How small can Lu²⁰⁺ be?

Lu²⁰⁺ (antimony-like lutetium) has 51 electrons and a fixed nucleus, with H = Σᵢ(−½∇ᵢ² − 71/rᵢ) + W (continuum, nonrelativistic, atomic units), where W sums 1/rᵢⱼ over 1275 pairs. What do bounds on energies prove about ⟨Σrᵢ⟩, ⟨Σrᵢ²⟩ and ⟨Σ1/rᵢ²⟩ in an exact ground state, of energy E?

Bounds are rounded outwards (lower ones down, upper ones up), as are the two percentages that pin ⟨Σ1/rᵢ²⟩. The gap and percentages come from the printed numbers.

The Hartree–Fock determinant [Kr] 4d¹⁰ 4f⁵ ⁶H° gives E ≤ −13700. So for an observable A and any number t, a lower bound L on H + tA gives, in the ground state, t⟨A⟩ ≥ L − E ≥ L + 13700. Smearing the 51 electrons to Gaussians of width s lowers their repulsion, and their difference from a screening charge (charges q shaped like exp(−r²/a²)) has a positive Coulomb energy. Dropping that square gives Onsager's inequality W ≥ Σᵢu(rᵢ) − D, with u(r) = maxₛ[Σq erf(r/√(a² + s²))/r − 1/(√(2π)s)] and D = ΣΣqq′/√(π(a² + a′²)). That leaves independent electrons, whose lowest levels we add up. At t = 0, (q, a) = (1.7, 0.02), (5.8, 0.059), (16, 0.15), (27.4, 0.42) gives D ≤ 4367.15 (the unrounded sum of self-energies near 57.6, 227, 681, 713 and cross terms near 179, 203, 125, 650, 423, 1109). At a few radii, with one term for each Gaussian and the smeared electron's self-energy last, adding the terms as rounded:

r | best s | u(r) | screened charge 71 − ru
0.01 | 0.014 | 74 + 107 + 120 + 74 − 28 = 347 | 67.5
0.02 | 0.016 | 62 + 103 + 119 + 74 − 25 = 333 | 64.3
0.05 | 0.026 | 32.9 + 84.4 + 114.5 + 73.1 − 15.3 = 289.6 | 56.5
0.1 | 0.040 | 17.0 + 55.3 + 102.0 + 71.9 − 10.0 = 236.2 | 47.4
0.2 | 0.067 | 8.5 + 29.0 + 73.2 + 67.7 − 6.0 = 172.4 | 36.5
0.5 | 0.15 | 3.40 + 11.60 + 31.97 + 48.62 − 2.66 = 92.93 | 24.5
1 | 0.37 | 1.70 + 5.80 + 15.99 + 27.08 − 1.08 = 49.49 | 21.5

Lower bounds on the filled levels of −½∇² − 71/r + u are 1s² −2190.10, 2s² −377.62, 2p⁶ −363.44, 3s² −102.62, 3p⁶ −95.90, 3d¹⁰ −83.04, 4s² −36.07, 4p⁶ −33.20, 4d¹⁰ −27.89, 4f⁵ −20.98, so E ≥ −9582.26 − 4367.15 ≥ −13950. That gap, 250 or 1.8% of the upper bound's size, gets divided by t, so t can't be small, while a large t distorts the atom.

The virial theorem puts the kinetic energy at T ≤ 13950. Hardy's inequality gives ⟨Σ1/rᵢ²⟩ ≤ 8T ≤ 111600. Filling oscillator shells, 2 × 1.5 + 6 × 2.5 + 12 × 3.5 + 20 × 4.5 + 11 × 5.5 = 210.5, gives ⟨Σrᵢ²⟩ ≥ 210.5²/2T ≥ 1.58. Filling hydrogenic ones gives ⟨Σ1/rᵢ⟩ ≤ 2√((2/2 + 8/8 + 18/18 + 23/32)T) ≤ 456, so ⟨Σrᵢ⟩ ≥ 51²/456 ≥ 5.7. Adding tA to the one-electron potential, and refitting the screening, gives, around the best t:

A | t | L | ⟨A⟩
Σ1/rᵢ² | −0.015 | −14373 | ≤ 44867
Σ1/rᵢ² | −0.03 | −14861 | ≤ 38700
Σ1/rᵢ² | −0.07 | −16711 | ≤ 43015
Σ1/rᵢ² | 0.03 | −13246 | ≥ 15133
Σ1/rᵢ² | 0.07 | −12507 | ≥ 17042
Σ1/rᵢ² | 0.15 | −11423 | ≥ 15180
Σrᵢ | 100 | −12554 | ≥ 11.4
Σrᵢ | 200 | −11321 | ≥ 11.8
Σrᵢ | 500 | −8136 | ≥ 11.1
Σrᵢ² | 150 | −13160 | ≥ 3.60
Σrᵢ² | 300 | −12561 | ≥ 3.79
Σrᵢ² | 700 | −11354 | ≥ 3.35

With the term 300r², (q, a) = (1.5, 0.02), (5.5, 0.054), (13.2, 0.14), (30.8, 0.28) gives D ≤ 5303.54 and, per electron, the lower bounds 1s² −2158.84, 2s² −346.31, 2p⁶ −332.07, 3s² −65.54, 3p⁶ −59.46, 3d¹⁰ −48.34, 4s² 27.86, 4p⁶ 29.76, 4d¹⁰ 32.20, 4f⁵ 32.20, so H + tA ≥ −7256.68 − 5303.54 ≥ −12561. Hence ⟨Σrᵢ²⟩ ≥ (−12561 + 13700)/300 ≥ 3.79.

With the term 200r, (q, a) = (1.5, 0.02), (5.4, 0.054), (13.6, 0.13), (30.4, 0.29) gives D ≤ 5294.55 and, per electron, the lower bounds 1s² −2151.28, 2s² −329.76, 2p⁶ −317.08, 3s² −39.13, 3p⁶ −33.78, 3d¹⁰ −24.24, 4s² 55.32, 4p⁶ 57.26, 4d¹⁰ 60.04, 4f⁵ 61.46, so H + tA ≥ −6026.00 − 5294.55 ≥ −11321. Hence ⟨Σrᵢ⟩ ≥ (−11321 + 13700)/200 ≥ 11.8.

The term −0.03/r² lowers the effective l of s states to √(¼ − 0.06) − ½ = −0.064. Then (q, a) = (1.7, 0.019), (5.8, 0.057), (16.3, 0.15), (27.1, 0.42) gives D ≤ 4416.84 and, per electron, the lower bounds 1s² −2538.17, 2s² −413.04, 2p⁶ −372.47, 3s² −110.15, 3p⁶ −97.64, 3d¹⁰ −83.67, 4s² −38.09, 4p⁶ −33.67, 4d¹⁰ −28.06, 4f⁵ −21.03, so H + tA ≥ −10444.03 − 4416.84 ≥ −14861. Hence ⟨Σ1/rᵢ²⟩ ≤ (−14861 + 13700)/(−0.03) ≤ 38700.

For comparison, per electron in the determinant's (not canonical) orbitals:

subshell | ⟨1/r²⟩ | ⟨r⟩ | ⟨r²⟩
1s | 9954 | 0.0213 | 0.000609
2s | 1101 | 0.0903 | 0.00956
2p | 368 | 0.0764 | 0.00708
3s | 245 | 0.230 | 0.0601
3p | 81.7 | 0.220 | 0.0557
3d | 47.1 | 0.193 | 0.0436
4s | 64.1 | 0.497 | 0.277
4p | 21.2 | 0.502 | 0.284
4d | 11.5 | 0.508 | 0.295
4f | 6.58 | 0.505 | 0.296
sum over all 51 | 26173 | 16.0 | 7.64

So ⟨Σ1/rᵢ²⟩, of which 1s supplies 76%, is pinned between 65% and 148% of the determinant's value. The bound on ⟨Σrᵢ⟩ reaches 74% (from T alone, 36%), and that on ⟨Σrᵢ²⟩, of which 4d supplies 39%, reaches 50% (from T alone, 21%). Neither gets an upper bound, since for t < 0 the energy is unbounded below.